Contact forces on a line: energy bounds for ABCD with masses 1 : 2 : 3 : 2

Particles on a continuous line, at zero total momentum, have H = Σpᵢ²/2mᵢ − Σgᵢⱼ δ(xᵢ − xⱼ), with ħ = 1, masses m_A = 1, m_B = 2, m_C = 3 and m_D = 2, and couplings g_AB = 2, g_AC = 2, g_AD = 2, g_BC = 3, g_BD = 3 and g_CD = 1. Bound the bottom E of the spectrum of ABCD, and test its stability.

Bounds given as decimals are rounded outwards (lower ones down, upper ones up), and decimal values of ε down. Percentages come from the printed numbers.

Pairs. If the kinetic energy is shared out as Σaᵢⱼpᵢⱼ², with pᵢⱼ conjugate to xᵢ − xⱼ, each attractive pair contributes at least −g²/4a. With μ the reduced mass, the naive a = 1/(6μ) drops the pairs' overall motion, and Hall and Post's a = (mᵢ + mⱼ)/(2μΣm) does not. Their optimized version also mixes spectators' momenta into each pᵢⱼ (particles are numbered alphabetically). Percentages are gaps to the best upper bound, relative to its size.
The attractive pairs AB, AC, AD, BC, BD and CD get a = (1/4, 2/9, 1/4, 5/36, 1/6, 5/36) and E ≥ −4 − 9/2 − 4 − 81/5 − 27/2 − 9/5 = −44 (97%), or a = (9/32, 1/3, 9/32, 25/96, 1/4, 25/96) and E ≥ −32/9 − 3 − 32/9 − 216/25 − 9 − 24/25 = −1292/45 (29%). With p₁₂ = (p₁ − p₂)/2 − (5/21)p₃ − (19/84)p₄, p₁₃ = (p₁ − p₃)/2 − (21/82)p₂ − (17/82)p₄, p₁₄ = (p₁ − p₄)/2 − (8/45)p₂ − (13/90)p₃, p₂₃ = (p₂ − p₃)/2 − (1/42)p₁ + (1/21)p₄, p₂₄ = (p₂ − p₄)/2 + (3/52)p₁ + (7/52)p₃ and p₃₄ = (p₃ − p₄)/2 + (1/14)p₁ + (5/56)p₂, the shares can be a = (0.29580, 0.28306, 0.30517, 0.31316, 0.33846, 0.12357), rounded down, and E ≥ −26.05 (17%).

Orderings. Cut space into the orderings of the particles, and split each contact's g into shares y and y′ for the two orderings that meet there. In one ordering, give the particles numbers u that step up by y from left to right. Completing the squares |∂ᵢΨ + 2mᵢuᵢΨ|², with Σmu shifted to 0, absorbs those shares and leaves the energy ε = −2[Σmu² − (Σmu)²/Σm], so E ≥ min ε. One choice is y = g/2. Another is Barta's, 2mᵢuᵢ = −∂ᵢ ln ψ for ψ = exp(−Σκᵢⱼ|xᵢ − xⱼ|) with κ = μg, and then ε is ψ's local energy. Mirror images are counted together.
Here κ = 4/3 (AB), 3/2 (AC), 4/3 (AD), 18/5 (BC), 3 (BD) and 6/5 (CD).
ordering | ε for y = g/2 | 2mu from ψ | its ε
ABCD | −279/16 | −25/6, −79/15, 39/10, 83/15 | −25.81
ABDC | −19 | −25/6, −79/15, 47/15, 63/10 | −24.69
ACBD | −31 | −25/6, −33/10, 29/15, 83/15 | −19.09
ACDB | −15 | −25/6, −33/10, −7/15, 119/15 | −26.29
ADBC | −139/4 | −25/6, −43/15, 11/15, 63/10 | −17.49
ADCB | −231/16 | −25/6, −43/15, −9/10, 119/15 | −26.61
BACD | −15 | −119/15, −3/2, 39/10, 83/15 | −27.05
BADC | −263/16 | −119/15, −3/2, 47/15, 63/10 | −25.93
BCAD | −26 | −119/15, 9/10, 3/2, 83/15 | −24.65
BDAC | −31 | −119/15, 7/15, 7/6, 63/10 | −23.09
CABD | −31 | −63/10, −7/6, 29/15, 83/15 | −15.89
CBAD | −503/16 | −63/10, −11/15, 3/2, 83/15 | −15.53
Halving is limited by ADBC, where u = (0, 1, 5/2, 4) and E ≥ −2[125/2 − 19²/8] = −139/4 (56%). Barta's choice is limited by BACD, and gives E ≥ −27.05 (21%).

Best shares. Maximizing min ε, with y + y′ ≥ g at each contact, is a convex problem, whose solution is rounded here. The last column compares its multipliers with the orderings' probabilities in the best one-term trial state, each rounded so that they add up to 1.
ordering | y | ε | probability
ABCD | 0.837, 1.787, 0.671 | −22.46 | 0.111 / 0.104
ABDC | 0.846, 1.9, 0.329 | −22.45 | 0.092 / 0.089
ACBD | 1.333, 1.213, 1.083 | −22.45 | 0.116 / 0.122
ACDB | 1.406, 0.433, 1.917 | −22.47 | 0.101 / 0.094
ADBC | 1.201, 1.1, 1.109 | −22.47 | 0.101 / 0.109
ADCB | 1.304, 0.567, 1.891 | −22.44 | 0.106 / 0.099
BACD | 1.163, 1.241, 0.671 | −22.46 | 0.062 / 0.057
BADC | 1.154, 1.367, 0.329 | −22.46 | 0.051 / 0.049
BCAD | 1.791, 0.759, 0.696 | −22.45 | 0.073 / 0.070
BDAC | 1.785, 0.633, 0.594 | −22.45 | 0.057 / 0.057
CABD | 0.667, 1.062, 1.215 | −22.46 | 0.063 / 0.073
CBAD | 1.209, 0.938, 0.799 | −22.45 | 0.067 / 0.077
So E ≥ −22.47, and with six decimals in y, E ≥ −22.46 (0.58%, 0.09 s).

Upper bounds. The state exp(−Σ c × gap between neighbours) is continuous if each rate c depends only on the two groups that the gap separates, and an ordering then has weight Π1/c, as does its mirror image.
Barta's ψ has c = 25/6 (A|BCD), 119/15 (B|ACD), 63/10 (C|ABD), 83/15 (D|ABC), 283/30 (AB|CD), 112/15 (AC|BD) and 211/30 (AD|BC), and the weighted mean of its unrounded ε gives E ≤ −22.13. Rates (4.1, 7.5, 6.8, 5.8, 9.1, 7.8, 7.4) give −22.27, and a sum of six such terms gives −22.33 (2.8 s).

Result. The same method bounds the fragments, whose energies are the break-up thresholds. For the whole cluster, −22.46 ≤ E ≤ −22.33. The thresholds obey E(BCD) ≥ −13.03, E(ABC) ≥ −10.30, E(ABD) ≥ −9.06 and E(BC) + E(AD) ≥ −6.74, and the rest are no lower than the last, so ABCD is stable by at least 9.3.